First hole band in a continuum model of twisted bilayer MoSe₂ at 3.7°, with a 5 meV bias

Take a moiré period of 5.1 nm and a mass of 0.6 mₑ, rounded so that a wave p = (h, j), in reciprocal vectors 60° apart, costs 129|p|² = 129(h² + hj + j²) meV. Summing over g = (1, 0), (−1, 1), (0, −1), and with illustrative couplings, one valley's holes see −16 Σ cos(g·r + 145°) + 2.5 in layer 1 and −16 Σ cos(g·r − 145°) − 2.5 in layer 2. Tunnelling out of layer 2 multiplies by −9 Σ exp(iq·r), over q = (−1/3, −1/3), (2/3, −1/3), (−1/3, 2/3). Bloch vector k has p = k + G + K in layer 1 and k + G − K in layer 2, with K = (1/3, 1/3). G is any reciprocal vector. With bands E₁(k) ≤ E₂(k) ≤ …, bound the first one's width W and the gap Δ = min E₂ − max E₁, and test whether the band is topological.

Bounds not marked as approximate are rounded outwards (lower ones down, upper ones up), scaled squared distances up and margins down. Percentages and bounds on W and Δ come from the printed numbers.

The potential is at least −46.1 and the tunnelling at most 27 in norm, so H ≥ 129|p|² − 73.1. Using that on the waves beyond a cutoff, in the Schur complement, gives a lower matrix to set against Ritz's. At Γ and ±K, combine each wave with its turns by 120°, which takes (1, 0) to (−1, 1), and by 240°, weighted by 1, ωᵐ and ω²ᵐ, with ω = exp(2πi/3). H conserves this rotation index m, and the waves with |p|² ≤ 1/3 give these small matrices:

k | m | layer: diagonal entry | size of coupling | lowest level ≤ | with more waves
Γ | 0 | 1: 43 + 2.5 − 16 cos 145° ≈ 58.61; 2: 43 − 2.5 − 16 cos 145° ≈ 53.61 | 18 | 38.0 | [37.2, 37.3]
Γ | 1 | 1: 43 + 2.5 − 16 cos 265° ≈ 46.89; 2: 43 − 2.5 − 16 cos 265° ≈ 41.89 | 9 | 35.1 | [33.7, 33.8]
Γ | 2 | 1: 43 + 2.5 − 16 cos 25° ≈ 31.00; 2: 43 − 2.5 − 16 cos 25° ≈ 26.00 | 9 | 19.2 | [18.3, 18.4]
K | 0 | 1: 43 + 2.5 − 16 cos 145° ≈ 58.61; 2: −2.5 | 9√3 | −6.2 | [−8.7, −8.6]
K | 1 | 1: 43 + 2.5 − 16 cos 25° ≈ 31.00 | – | 31.0 | [27.6, 27.7]
K | 2 | 1: 43 + 2.5 − 16 cos 265° ≈ 46.89 | – | 46.9 | [44.3, 44.4]
−K | 0 | 1: 2.5; 2: 43 − 2.5 − 16 cos 145° ≈ 53.61 | 9√3 | −1.8 | [−4.2, −4.1]
−K | 1 | 2: 43 − 2.5 − 16 cos 25° ≈ 26.00 | – | 26.0 | [22.8, 22.9]
−K | 2 | 2: 43 − 2.5 − 16 cos 265° ≈ 41.89 | – | 41.9 | [39.6, 39.7]

In the whole zone |k| ≤ 1/√3, and one lower matrix serves for all levels below 35 if the omitted waves lie higher:

waves | omitted waves at least | upper − lower for E₁ and E₂ at the corners
24 | 129(√(13/3) − 1/√3)² − 73.1 ≈ 219 | up to about 0.23
42 | 129(√(19/3) − 1/√3)² − 73.1 ≈ 412 | up to about 0.0029

The rotations and a mirror with complex conjugation leave 1/6 of the zone, a triangle with corners Γ = (0, 0), K′ = (2/3, −1/3) and K = (1/3, 1/3) (K′ is equivalent to −K). Cut it into cells, and let μ ≤ E₁ be the lower matrix's least eigenvalue. For any point c, μ − 129|k − c|² is concave in k, so its least value at the corners bounds the whole cell. With rounded entries, four triangles give E₁ ≥ −11.7:

corners | μ there | c | 129 × squared distance to c | least difference
Γ, (1/3, −1/6), (1/6, 1/6) | 18.3, 4.6, 0.8 | (0.22, 0.06) | 8.5, 5.0, 1.2 | −0.4
(1/6, 1/6), (1/3, −1/6), K | 0.8, 4.6, −8.7 | (0.33, 0.19) | 4.1, 16.3, 2.8 | −11.7
(1/3, −1/6), (1/2, 0), K | 4.6, −1.2, −8.7 | (0.33, 0.19) | 16.3, 4.3, 2.8 | −11.7
(1/3, −1/6), K′, (1/2, 0) | 4.6, −4.2, −1.2 | (0.61, −0.21) | 8.6, 1.5, 4.3 | −5.7

From above, freeze each cell's lowest state at its centre. Its energy is convex in k, so the corners prove E₁ ≤ 24.1:

corners | frozen state's energy there
Γ, (1/6, −1/12), (1/6, 1/6) | 24.1, 17.4, 5.5
(1/6, −1/12), (1/3, −1/6), (1/6, 1/6) | 15.9, 10.2, 8.3
(1/6, 1/6), (1/3, −1/6), K | 1.2, 19.3, −6.7
(1/3, −1/6), K′, K | 8.4, 6.9, 14.5

E₂ is bounded from below like E₁, after adding to the lower matrix a large multiple of the projector on the centre's lowest state, which has rank one. Conversely, E₁ ≤ −8.617 at K, E₁ ≥ 18.376 at Γ and E₂ ≤ 10.537 at about (0.516, −0.035), found by the bisection below, so Δ ≤ −7.839 and W ≥ 26.993. The slack is the distance to that, as a share of it. Now bisect the worst cell repeatedly, each half keeping its parent's bound if that is better. Here the corner values and distances aren't rounded.

triangles, at most | min E₁ ≥ | max E₁ ≤ | min E₂ ≥ | W ≤ | slack | time
4 | −11.5 | 24.1 | 6.0 | 35.6 | 32% | 77 ms
16 | −8.621 | 18.407 | 9.983 | 27.028 | 0.13% | 0.3 s
64 | −8.621 | 18.407 | 10.533 | 27.028 | 0.13% | 0.8 s

So 26.993 ≤ W ≤ 27.028 and −7.874 ≤ Δ ≤ −7.839 meV. The bands overlap in energy, so these bounds don't show that band 1 is separate, or decide its Chern number.

As the bias (half of which is added to layer 1, and half taken from the last layer) varies from its 5 meV, these are the lowest state's m and the least margin by which it lies below the next:

bias | Γ | K | −K
0 | 2, by 14 | 0, by 31 | 0, by 31
5 | 2, by 15 | 0, by 36 | 0, by 26
15 | 2, by 15 | 0, by 45 | 0, by 17
40 | 2, by 16 | 0, by 69 | 1, by 3.2
80 | 2, by 16 | 0, by 106 | 1, by 17

So bands 1 and 2 touch at −K between 15 and 40.